A sum of squares for a cluster–Ising model on an infinite zigzag ladder

Each site has a spin ½ with Pauli matrices X, Y, Z, and a string is a product of these. H is the sum of h over all shifts of the site numbers by multiples of 2. Enclose the ground-state energy per cell, e₀, for
  (a) h = −Z₁Z₂X₃Z₄Z₅ − Z₂Z₃X₄Z₅Z₆ − X₁X₂ − X₁X₃ − X₂X₃ − X₂X₄
  (b) h = −Z₁Z₂X₃Z₄Z₅ − 3Z₂Z₃X₄Z₅Z₆ + 2Z₁Z₂ + 3Z₁Z₃ + 4Z₂Z₃ + 4Z₂Z₄

Bounds are rounded outwards (lower ones down, upper ones up). Unless stated otherwise, percentages come from the rounded numbers as printed.

(a) Giving each term its own lowest eigenvalue, e₀ ≥ −6. The aim is to write the energy as a constant plus squares A†A, whose means cannot be negative. H is unchanged by shifts. Average the ground state over them, and write ≃ between operators that then have equal means. In A†A, two strings with real coefficients leave a cross term only if they commute, and a relative factor i reverses that. Take
  A₁ = 12 − 3Z₃Z₄X₅Z₆Z₇ − 3Z₄Z₅X₆Z₇Z₈ − 3X₃X₅ − 3X₅X₆ − 3X₆X₈ − X₁X₄
    A₁² = 190 − 72Z₃Z₄X₅Z₆Z₇ − 72Z₄Z₅X₆Z₇Z₈ − 72X₃X₅ − 72X₅X₆ − 72X₆X₈ − 24X₁X₄ + 18Z₃Y₅Y₆Z₈ + 18X₃X₆ + 18X₃X₅X₆X₈ + 6X₁X₃X₄X₅ + 18X₅X₈ + 6X₁X₄X₅X₆ + 6X₁X₄X₆X₈ ≃ 190 − 72Z₁Z₂X₃Z₄Z₅ − 72Z₂Z₃X₄Z₅Z₆ − 72X₁X₃ − 72X₁X₂ − 72X₂X₄ + 12X₁X₄ + 18Z₁Y₃Y₄Z₆ + 18X₁X₃X₄X₆ + 6X₁X₃X₄X₅ + 6X₁X₄X₅X₆ + 6X₁X₄X₆X₈
  A₂ = Z₁Z₂X₃Z₄Z₅ − 3Z₂Z₃X₄Z₅Z₆ + 3iZ₂Z₃Y₅Z₆
    A₂†A₂ = 19 − 6Z₁Y₃Y₄Z₆ − 18X₄X₅ ≃ 19 − 6Z₁Y₃Y₄Z₆ − 18X₂X₃
Let W = A₁² + 3A₂†A₂, and compare it with the energy term by term:
operator | coefficient in W | in 72h
Z₁Z₂X₃Z₄Z₅ | −72 | −72
Z₂Z₃X₄Z₅Z₆ | −72 | −72
X₁X₂ | −72 | −72
X₁X₃ | −72 | −72
X₂X₃ | 3·(−18) = −54 | −72
X₂X₄ | −72 | −72
X₁X₄ | 12 | 0
Z₁Y₃Y₄Z₆ | 18 + 3·(−6) = 0 | 0
X₁X₃X₄X₆ | 18 | 0
X₁X₃X₄X₅ | 6 | 0
X₁X₄X₅X₆ | 6 | 0
X₁X₄X₆X₈ | 6 | 0
1 | 190 + 3·19 = 247 | 0
So 72h ≃ W − 247 − 18X₂X₃ − 12X₁X₄ − 18X₁X₃X₄X₆ − 6X₁X₃X₄X₅ − 6X₁X₄X₅X₆ − 6X₁X₄X₆X₈. As ⟨W⟩ ≥ 0 and no string's mean exceeds 1 in size, e₀ ≥ (−247 − 18 − 12 − 18 − 6 − 6 − 6)/72 = −313/72 ≥ −4.3473.

For an upper bound, take the uniform mixture with X₁X₂ = X₁X₃ = 1, repeated every two sites. Only products of the fixed strings have nonzero means, so ⟨Z₁Z₂X₃Z₄Z₅⟩ = ⟨Z₂Z₃X₄Z₅Z₆⟩ = 0, ⟨X₂X₃⟩ = ⟨X₂X₄⟩ = 1. This gives ⟨h⟩ = −1 − 1 − 1 − 1 = −4.

Hence −4.3473 ≤ e₀ ≤ −4, a gap of 8.7% of the trial energy's depth below the spectrum's mean (at 0). A ring of 12 sites gives −4.104 (uncertified). Of the unrounded lower bound's slack in that ring, in shares rounded to add up, the squares in turn hold 66%, 22%, and the leftover terms 12%.

(b) Term by term, e₀ ≥ −17. Average as before. Take
  A₁ = 6 − 2Z₁Z₂X₃Z₄Z₅ − Z₃Z₄ + 5Z₃Z₅
    A₁² = 66 − 24Z₁Z₂X₃Z₄Z₅ − 12Z₃Z₄ + 60Z₃Z₅ − 10Z₄Z₅ ≃ 66 − 24Z₁Z₂X₃Z₄Z₅ − 12Z₁Z₂ + 60Z₁Z₃ − 10Z₂Z₃
  A₂ = 8 + 11Z₄Z₅ + 3Z₄Z₆ + 6Z₅Z₆ + 2iZ₂Z₃Y₄Z₅ − 7iZ₂Z₃Y₄Z₆
    A₂†A₂ = 283 + 212Z₄Z₅ + 180Z₄Z₆ + 134Z₅Z₆ + 2Z₂Z₃X₄ − 142Z₂Z₃X₄Z₅Z₆ ≃ 283 + 212Z₂Z₃ + 180Z₂Z₄ + 134Z₁Z₂ + 2Z₂Z₃X₄ − 142Z₂Z₃X₄Z₅Z₆
Let W = 2A₁² + A₂†A₂:
operator | in W | in 48h
Z₁Z₂X₃Z₄Z₅ | 2·(−24) = −48 | −48
Z₂Z₃X₄Z₅Z₆ | −142 | −144
Z₁Z₂ | 2·(−12) + 134 = 110 | 96
Z₁Z₃ | 2·60 = 120 | 144
Z₂Z₃ | 2·(−10) + 212 = 192 | 192
Z₂Z₄ | 180 | 192
Z₂Z₃X₄ | 2 | 0
1 | 2·66 + 283 = 415 | 0
So 48h ≃ W − 415 − 2Z₂Z₃X₄Z₅Z₆ − 14Z₁Z₂ + 24Z₁Z₃ + 12Z₂Z₄ − 2Z₂Z₃X₄. Thus e₀ ≥ (−415 − 2 − 14 − 24 − 12 − 2)/48 = −469/48 ≥ −9.7709.

For an upper bound, start from the uniform mixture with Z₂Z₃ = Z₂Z₄ = −1, repeated every two sites. With c = cos θ and s = sin θ, U = exp(iθG/2) has U†PU = cP + i·sPG if P anticommutes with G. Apply U, with all its repeats, for
  G = Z₂Z₃Y₄Z₆, c₁ = 24/25, s₁ = 7/25
Only products of the fixed strings have nonzero means in the starting state, so ⟨Z₁Z₂X₃Z₄Z₅⟩ = 0, ⟨Z₂Z₃X₄Z₅Z₆⟩ = s₁ = 7/25, ⟨Z₁Z₂⟩ = c₁ = 24/25, ⟨Z₁Z₃⟩ = −1, ⟨Z₂Z₃⟩ = −c₁ = −24/25, ⟨Z₂Z₄⟩ = −c₁² = −576/625. This gives ⟨h⟩ = −3·(7/25) + 2·(24/25) + 3·(−1) + 4·(−24/25) + 4·(−576/625) = −9.4464.

Hence −9.7709 ≤ e₀ ≤ −9.4464, a gap of 3.4% of the trial energy's depth below the spectrum's mean (at 0). A ring of 12 sites gives −9.518. The squares hold 34%, 24%, and the leftover terms 42%.